Ground-state bootstrap of a ring of quartic oscillators with one diagonal

On the whole of ℝ⁴, with ħ = 1, H = ½(p_x² + p_y² + p_z² + p_w²) + V and
  V = (x² + y² + z² + w²) + (x⁴ + y⁴ + z⁴ + w⁴) + 0.1[(x − w)⁴ + (x − y)⁴ + (y − z)⁴] + (xz + zw).
Bound the ground energy E₀ on both sides.

Bounds, including derived ones, are rounded outwards (lower ones down, upper ones up). Widths, growth factors and percentages come from the printed numbers.

Expanded, V = 1.2x⁴ − 0.4x³y − 0.4x³w + 0.6x²y² + 0.6x²w² − 0.4xy³ − 0.4xw³ + 1.2y⁴ − 0.4y³z + 0.6y²z² − 0.4yz³ + 1.1z⁴ + 1.1w⁴ + x² + xz + y² + z² + zw + w². The ground state is invariant under (x, y, z, w) → (−x, −y, −z, −w). The partial derivatives of V are
  V_x = 4.8x³ − 1.2x²y − 1.2x²w + 1.2xy² + 1.2xw² − 0.4y³ − 0.4w³ + 2x + z
  V_y = −0.4x³ + 1.2x²y − 1.2xy² + 4.8y³ − 1.2y²z + 1.2yz² − 0.4z³ + 2y
  V_z = −0.4y³ + 1.2y²z − 1.2yz² + 4.4z³ + x + 2z + w
  V_w = −0.4x³ + 1.2x²w − 1.2xw² + 4.4w³ + z + 2w
Stationarity, ⟨[H, O]⟩ = 0, gives
  O = xp_x: ⟨p_x²⟩ = 4.8⟨x⁴⟩ − 1.2⟨x³y⟩ − 1.2⟨x³w⟩ + 1.2⟨x²y²⟩ + 1.2⟨x²w²⟩ − 0.4⟨xy³⟩ − 0.4⟨xw³⟩ + 2⟨x²⟩ + ⟨xz⟩
  O = yp_y: ⟨p_y²⟩ = −0.4⟨x³y⟩ + 1.2⟨x²y²⟩ − 1.2⟨xy³⟩ + 4.8⟨y⁴⟩ − 1.2⟨y³z⟩ + 1.2⟨y²z²⟩ − 0.4⟨yz³⟩ + 2⟨y²⟩
  O = zp_z: ⟨p_z²⟩ = −0.4⟨y³z⟩ + 1.2⟨y²z²⟩ − 1.2⟨yz³⟩ + 4.4⟨z⁴⟩ + ⟨xz⟩ + 2⟨z²⟩ + ⟨zw⟩
  O = wp_w: ⟨p_w²⟩ = −0.4⟨x³w⟩ + 1.2⟨x²w²⟩ − 1.2⟨xw³⟩ + 4.4⟨w⁴⟩ + ⟨zw⟩ + 2⟨w²⟩
  O = xp_y − yp_x: −0.4⟨x⁴⟩ − 3.6⟨x³y⟩ + 1.2⟨x²yw⟩ + 3.6⟨xy³⟩ − 1.2⟨xy²z⟩ + 1.2⟨xyz²⟩ − 1.2⟨xyw²⟩ − 0.4⟨xz³⟩ + 0.4⟨y⁴⟩ + 0.4⟨yw³⟩ − ⟨yz⟩ = 0
  O = xp_z − zp_x: −4.8⟨x³z⟩ + 1.2⟨x²yz⟩ + 1.2⟨x²zw⟩ − 0.4⟨xy³⟩ − 1.2⟨xyz²⟩ + 4.4⟨xz³⟩ − 1.2⟨xzw²⟩ + 0.4⟨y³z⟩ + 0.4⟨zw³⟩ + ⟨x²⟩ + ⟨xw⟩ − ⟨z²⟩ = 0
So E₀ = ⟨ε⟩, with ε = 3.6x⁴ − 1.2x³y − 1.2x³w + 1.8x²y² + 1.8x²w² − 1.2xy³ − 1.2xw³ + 3.6y⁴ − 1.2y³z + 1.8y²z² − 1.2yz³ + 3.3z⁴ + 3.3w⁴ + 2x² + 2xz + 2y² + 2z² + 2zw + 2w².

Every state has ⟨O†O⟩ ≥ 0, and the ground state also has ⟨O†[H, O]⟩ ≥ 0, as O cannot lower its energy. For O = ∂_x + W, with a polynomial W, these are ⟨P⟩ ≥ 0 and ⟨N⟩ ≥ 0, where
  P = xV_x + W² − W_x, N = ½V_xx − 2WV_x + 0.5|∇W|², and likewise in the other variables.

From below:
  O = ∂_x + 1.9x − 0.1y + 0.3z − 0.1w: P₁ = 4.8x⁴ − 1.2x³y − 1.2x³w + 1.2x²y² + 1.2x²w² − 0.4xy³ − 0.4xw³ + 5.61x² − 0.38xy + 2.14xz − 0.38xw + 0.01y² − 0.06yz + 0.02yw + 0.09z² − 0.06zw + 0.01w² − 1.9
  O = ∂_y − 0.1x + 2y − 0.1z: P₂ = −0.4x³y + 1.2x²y² − 1.2xy³ + 4.8y⁴ − 1.2y³z + 1.2y²z² − 0.4yz³ + 0.01x² − 0.4xy + 0.02xz + 6y² − 0.4yz + 0.01z² − 2
  O = ∂_z + 0.3x − 0.1y + 1.8z + 0.3w: P₃ = −0.4y³z + 1.2y²z² − 1.2yz³ + 4.4z⁴ + 0.09x² − 0.06xy + 2.08xz + 0.18xw + 0.01y² − 0.36yz − 0.06yw + 5.24z² + 2.08zw + 0.09w² − 1.8
  O = ∂_w − 0.1x + 0.3z + 1.8w: P₄ = −0.4x³w + 1.2x²w² − 1.2xw³ + 4.4w⁴ + 0.01x² − 0.06xz − 0.36xw + 0.09z² + 2.08zw + 5.24w² − 1.8
  ε − 0.5P₁ − 0.5P₂ − 0.5P₃ − 0.5P₄ = 1.2x⁴ − 0.4x³y − 0.4x³w + 0.6x²y² + 0.6x²w² − 0.4xy³ − 0.4xw³ + 1.2y⁴ − 0.4y³z + 0.6y²z² − 0.4yz³ + 1.1z⁴ + 1.1w⁴ − 0.86x² + 0.42xy − 0.09xz + 0.28xw − 1.01y² + 0.41yz + 0.02yw − 0.715z² − 0.05zw − 0.67w² + 3.75
This is 3.18 plus a sum of squares, whose exact Gram matrix has size 11.
Hence E₀ ≥ 3.18.

From above:
  O = ∂_x + 2.8x: N₅ = −26.88x⁴ + 6.72x³y + 6.72x³w − 6.72x²y² − 6.72x²w² + 2.24xy³ + 2.24xw³ − 4x² − 1.2xy − 5.6xz − 1.2xw + 0.6y² + 0.6w² + 4.92
  O = ∂_y + 2.7y: N₆ = 2.16x³y − 6.48x²y² + 6.48xy³ − 25.92y⁴ + 6.48y³z − 6.48y²z² + 2.16yz³ + 0.6x² − 1.2xy − 3.6y² − 1.2yz + 0.6z² + 4.645
  O = ∂_z + 2.7z: N₇ = 2.16y³z − 6.48y²z² + 6.48yz³ − 23.76z⁴ − 5.4xz + 0.6y² − 1.2yz − 4.2z² − 5.4zw + 4.645
  O = ∂_w + 2.7w: N₈ = 2.16x³w − 6.48x²w² + 6.48xw³ − 23.76w⁴ + 0.6x² − 1.2xw − 5.4zw − 4.2w² + 4.645
  −ε − 0.2N₅ − 0.2N₆ − 0.2N₇ − 0.2N₈ = 1.776x⁴ − 0.576x³y − 0.576x³w + 0.84x²y² + 0.84x²w² − 0.544xy³ − 0.544xw³ + 1.584y⁴ − 0.528y³z + 0.792y²z² − 0.528yz³ + 1.452z⁴ + 1.452w⁴ − 1.44x² + 0.48xy + 0.2xz + 0.48xw − 1.52y² + 0.48yz − 1.28z² + 0.16zw − 1.28w² − 3.771
This is −4.82 plus a sum of squares, whose exact Gram matrix has size 10.
Hence E₀ ≤ 4.82.

Give weight 1 to x, y, z and w and weight 2 to each momentum. Both conditions, for all O up to a total weight, and stationarity, for products of two such O, form a semidefinite program in the moments. Its least and greatest ⟨H⟩ bound E₀, and its duals are checked exactly. The width between the bounds is relative to the zero-point energy, E₀ − min V ≈ 3.85.

constraints | free moments | lower | upper | width | seconds
⟨V⟩ with position moments only | 45 | −0.0001 | none | — | 0.04
weight 2, without ⟨O†[H, O]⟩ ≥ 0 | 39 | 3.33 | none | — | 0.06
weight 2 (19 operators) | 39 | 3.33 | 4.67 | 0.35 | 0.09
weight 3 (55 operators) | 143 | 3.8474 | 3.890 | 0.011 | 2

Trial states give E₀ ≤ 3.883 (Hartree product) and E₀ ≤ 3.8503 (15 oscillator states a variable).

With constraints left out at weight 3, each bound's distance from the opposite end of the best interval, [3.8474, 3.8503], grows by the factor in brackets:

restriction | lower | upper
momenta appear in no product | 3.8406 (×3.3) | 4.59 (×17)
no O above weight 2 mixes variables | 3.815 (×12) | 3.9053 (×1.4)

The same constraints bound other means. The further columns are uncertified.

mean of | certified at weight 3 | a loose optimum at weight 2, without ⟨O†[H, O]⟩ ≥ 0 | Hartree product state
x² | [0.2159, 0.2215] | 0.2646 | 0.22
y² | [0.2130, 0.2180] | 0.26 | 0.22
z² | [0.2260, 0.2327] | 0.29 | 0.22
w² | [0.2239, 0.2299] | 0.28 | 0.22
xy | [0.0059, 0.0104] | 0.0058 | 0 within 10⁻⁴
zw | [−0.0276, −0.0224] | −0.044 | 0 within 10⁻⁴
yw | [−0.0030, 0.0015] | −0.00070 | 0 within 10⁻⁴
x⁴ | [0.1348, 0.1408] | 0.07350 | 0.13
p_x² | [1.160, 1.178] | 0.97 | 1.17

The loose optimum has ⟨x⁴⟩/⟨x²⟩² = 1.05, while the true ratio is in [2.74, 3.03]. A Gaussian with variances 0.21, 0.21, 0.22 and 0.22 gives E₀ ≤ 3.9057, above the best upper bound by 1.4% of the zero-point energy. The harmonic approximation min V + ½Σω, with min V ≈ 0 and ω ≈ 0.77, 1.41, 1.41, 1.85, gives 2.72, which is provably too low.